Rydberg blockade on a 9-site patch of the kagome lattice, at detuning Δ = 3

9 atoms sit on a triangular grid of spacing 1 (dots are empty):
 1   2   3
   .   4   .
 5   6   7
   8   .   9
A radius of 1.3 blockades 11 pairs: 1–2, 2–3, 2–4, 3–4, 4–6, 4–7, 5–6, 5–8, 6–7, 6–8, 7–9. No such pair may be doubly excited. In units of half the Rabi frequency, H = −Σ σˣᵢ − Δk on the allowed configurations, where k counts excited atoms and Δ = 3. Bound the lowest energy E₀.

Bounds, including those on Hψ/ψ, ⟨k⟩ and the cliques' levels, are rounded outwards (lower ones down, upper ones up). Widths come from the printed bounds.

Keeping the blockade only inside the cliques {1}, {2,3,4}, {5,6,8}, {7,9} enlarges the space, which can only lower the energy. Each clique is then a superatom whose drive grows as √size, with lowest level −(3 + √(9 + 4×3))/2 > −3.792, −(3 + √(9 + 4×2))/2 > −3.562 and −(3 + √(9 + 4×1))/2 > −3.303, so E₀ ≥ −2×3.792 − 3.562 − 3.303 = −14.449.

Off-diagonal elements are ≤ 0, so E₀ ≥ min Hψ/ψ for any ψ > 0 (Barta). The N(k) configurations with k excitations leave at most F(k) atoms free to be excited. Take ψ = 1.27ᵏ. Then Hψ/ψ (last column) is lowest for an excited set that leaves the most free:
k | N | such a set | its free atoms | F | −k/1.27 − 3k − 1.27F ≥
0 | 1 | {} | {1…9} | 9 | −11.43
1 | 9 | {1} | {3…9} | 7 | −12.68
2 | 25 | {1,3} | {5…9} | 5 | −13.93
3 | 25 | {1,3,9} | {5,6,8} | 3 | −15.18
4 | 7 | {1,3,5,7} | {} | 0 | −15.15
So this ψ gives E₀ ≥ −15.18. From above, ψ = 2.5ᵏ weights the rows by N×6.25ᵏ ≈ 1, 56.3, 977, 6104, 10,681. The unrounded weights give ⟨k⟩ ≥ 3.538, so E₀ ≤ −(3 + 2/2.5)⟨k⟩ ≤ −13.44.

Now let ψ be any function of k. Barta gives E₀ ≥ −14.98 if every ratio r(k) = ψ(k+1)/ψ(k) has F(k)r(k) ≤ 14.98 − 3k − k/r(k−1). Rounding each down:
  r(0) = 14.98/9 → 1.664
  r(1) = (14.98 − 3 − 1/1.664)/7 → 1.625
  r(2) = (14.98 − 6 − 2/1.625)/5 → 1.549
  r(3) = (14.98 − 9 − 3/1.549)/3 → 1.347
and finally 14.98 − 12 − 4/1.347 ≈ 0.010 ≥ 0. This is a tridiagonal eigenproblem with squared off-diagonals (k+1)F(k) = 9, 14, 15, 12. Rayleigh's upper bound replaces F(k) by its mean (k+1)N(k+1)/N(k), giving 9, 2²×25/9 ≈ 11.1, 3²×25/25 ≈ 9.00, 4²×7/25 ≈ 4.48.

Or each excited atom brings its own factor:
atoms | neighbours | factor | true occupation ≈
1 | 1: {2} | 3.07 | 0.91
9 | 9: {7} | 1.99 | 0.72
3 | 3: {2,4} | 1.99 | 0.72
5, 8 | 5: {6,8} | 1.38 | 0.37
2 | 2: {1,3,4} | 0.26 | 0.001
7 | 7: {4,6,9} | 1.51 | 0.16
4 | 4: {2,3,6,7} | 1.51 | 0.16
6 | 6: {4,5,7,8} | 1.13 | 0.11
Of the 67 configurations, none is worse than the first of these three:
  {2,9} excited, {5,6,8} free: −6 − 1/0.26 − 1/1.99 − 2×1.38 − 1.13 ≥ −14.239
  {2} excited, {5…9} free: −3 − 1/0.26 − 2×1.38 − 1.13 − 1.51 − 1.99 ≥ −14.237
  {2,6,9} excited, none free: −9 − 1/0.26 − 1/1.13 − 1/1.99 ≥ −14.234
So E₀ ≥ −14.239, against −15.18 with one factor.

Barta's and Rayleigh's bounds, each optimized separately, with parameters counted after symmetry and widths relative to the 1.9426 that driving provably gains below −12:
  ψ(k), from the two tridiagonal eigenvalues (4 parameters): [−14.9734, −13.4693], 77%
  a factor per excited atom (8 parameters): [−14.2161, −13.9210], 15%
  × a function of k (11 parameters): [−14.1545, −13.9213], 12%
  × a factor per free atom (15 parameters): [−13.9809, −13.9419], 2.0%
  × pair factors at distance 2 in the blockade graph (21 parameters): [−13.9778, −13.9419], 1.8%
  eigenvector (all 67 configurations): [−13.9427, −13.9426]

Eigenvectors also give E₀ ≥ −13.0723 at Δ = 2.75 and −14.8269 at 3.25. By concavity in Δ, the ground state's ⟨k⟩ lies between 4(13.9426 − 13.0723) = 3.4812 and 4(14.8269 − 13.9426) = 3.5372. So a measurement finds one of the 7 maximum independent sets with probability ≥ ⟨k⟩ − 3 ≥ 0.4812 (numerically 0.59).